Young-diagram inequalities for an SU(3) strip with three sites, one triangle and one square per cell

For each n ∈ ℤ, the sites aₙ, bₙ and cₙ have three states (colours), P swaps two sites, and

H = Σₙ [P(aₙ, bₙ) + P(bₙ, cₙ) + P(aₙ, cₙ) + P(bₙ, bₙ₊₁) + P(cₙ, aₙ₊₁)].

Bound the ground-state energy per cell, e, in exact rationals.

Bounds and percentage ranges are rounded outwards (lower ends down, upper ends up), but values after ≈ are rounded to the nearest. The gap and percentages come from the printed bounds.

Averaged over n, let x = ⟨P(aₙ, bₙ) + P(bₙ, cₙ)⟩/2, y = ⟨P(aₙ, cₙ)⟩, z = ⟨P(bₙ, bₙ₊₁)⟩ and u = ⟨P(cₙ, aₙ₊₁)⟩, so that e = 2x + y + z + u. A block here is two groups of sites, with one coupling inside each and one between them. The sum P(A) of all swaps in a group equals Σ(column − row) over the boxes of its Young diagram, which has at most three rows and is written by row lengths. The swaps across are P(A; B) = P(A ∪ B) − P(A) − P(B), and α⊗β → γ gives the diagrams of A, B and A ∪ B. A block's lowest level, averaged over its images under the lattice's symmetries, is a linear inequality on the means, and a linear program combines these.

Single bonds give x ≥ −1, y ≥ −1, z ≥ −1 and u ≥ −1, so e ≥ −2 − 1 − 1 − 1 = −5. Such blocks of three gain nothing in x, y, z and u alone.

Blocks of four sites:
- P(b₁, a₂; c₁, b₂) is least for [11]⊗[2] → [211], at −2 + 1 − 1 = −2, tied with [2]⊗[11] → [211] and [2]⊗[2] → [22], so 2x + z + u ≥ −2 (the last optimum had −4).
Then e = (2x + z + u) + y ≥ −2 − 1 = −3. An optimal point is x = 0, y = −1, z = −1, u = −1. Such blocks of five or six gain nothing in x, y, z and u alone.

All two-group blocks of up to six among seven consecutive sites (ordered a₁, b₁, c₁, a₂, …), with 12 unknowns, stay at −3.

From above, take products of antisymmetrized blocks. A swap is −1 inside one, and between blocks its mean is the chance of equal colours. Periods of 1, 2, 3 and 4 cells were searched.
- Single sites, repeated every two cells: give colour 1 to a₁, a₂, colour 2 to b₁, c₂ and colour 3 to c₁, b₂. Then x = 0, y = 0, z = 0 and u = 0, so e ≤ 0.
- Pairs, repeated every four cells: antisymmetrize a₁c₁ in colours {1, 2}, b₂c₂ in colours {1, 2}, a₃b₃ in colours {1, 3} and a₄c₄ in colours {1, 3}; give colour 2 to c₃, b₄ and colour 3 to b₁, a₂. Then x = (6×0 − 2×1)/8 = −1/4, y = (−2×1 + 2×0)/4 = −1/2, z = (3×0 + 1/4)/4 = 1/16 and u = (2×0 + 2×1/4)/4 = 1/8, so e ≤ −13/16 = −0.8125.
- Up to three sites, repeated every cell: antisymmetrize a₁b₁c₁ in a singlet. Then x = −1, y = −1, z = 1/3 and u = 1/3, so e ≤ −7/3 ≈ −2.3333.

Numerically, weighted clusters of 9 sites certify e ≥ −2.783 (2 s for the best cluster tried), and a matrix-product state of bond dimension 32 certifies e ≤ −2.756 (4 s). The gap between the rational bounds −3 and −7/3 is 0.667, about 15% of the best upper bound's depth below the infinite-temperature energy of 5/3. By the numerical bounds, the rational lower bound's own error is 32 to 37% of that gap.

The matrix-product state has x = −0.810, y = −0.915, z = −0.096 and u = −0.124 (uncertified). Its excess over −3 is the sum of each inequality's slack times its multiplier:

inequality | slack | multiplier | product
2x + z + u ≥ −2 | 0.160 | 1 | 0.160
y ≥ −1 | 0.085 | 1 | 0.085

These products, from the rounded means, add up to 0.245.

With coupling J on the u bonds, e = 2x + y + z + Ju. Other blocks then matter too:
- P(a₁, c₁, b₂; b₁) is least for [21]⊗[1] → [211], at −2 − 0 = −2, so 2x + z ≥ −2.

J | optimal x, y, z, u | e ≥
0 to 1 | −1, −1, 0, 0 | −3
1 to 4 | 0, −1, −1, −1 | −2 − J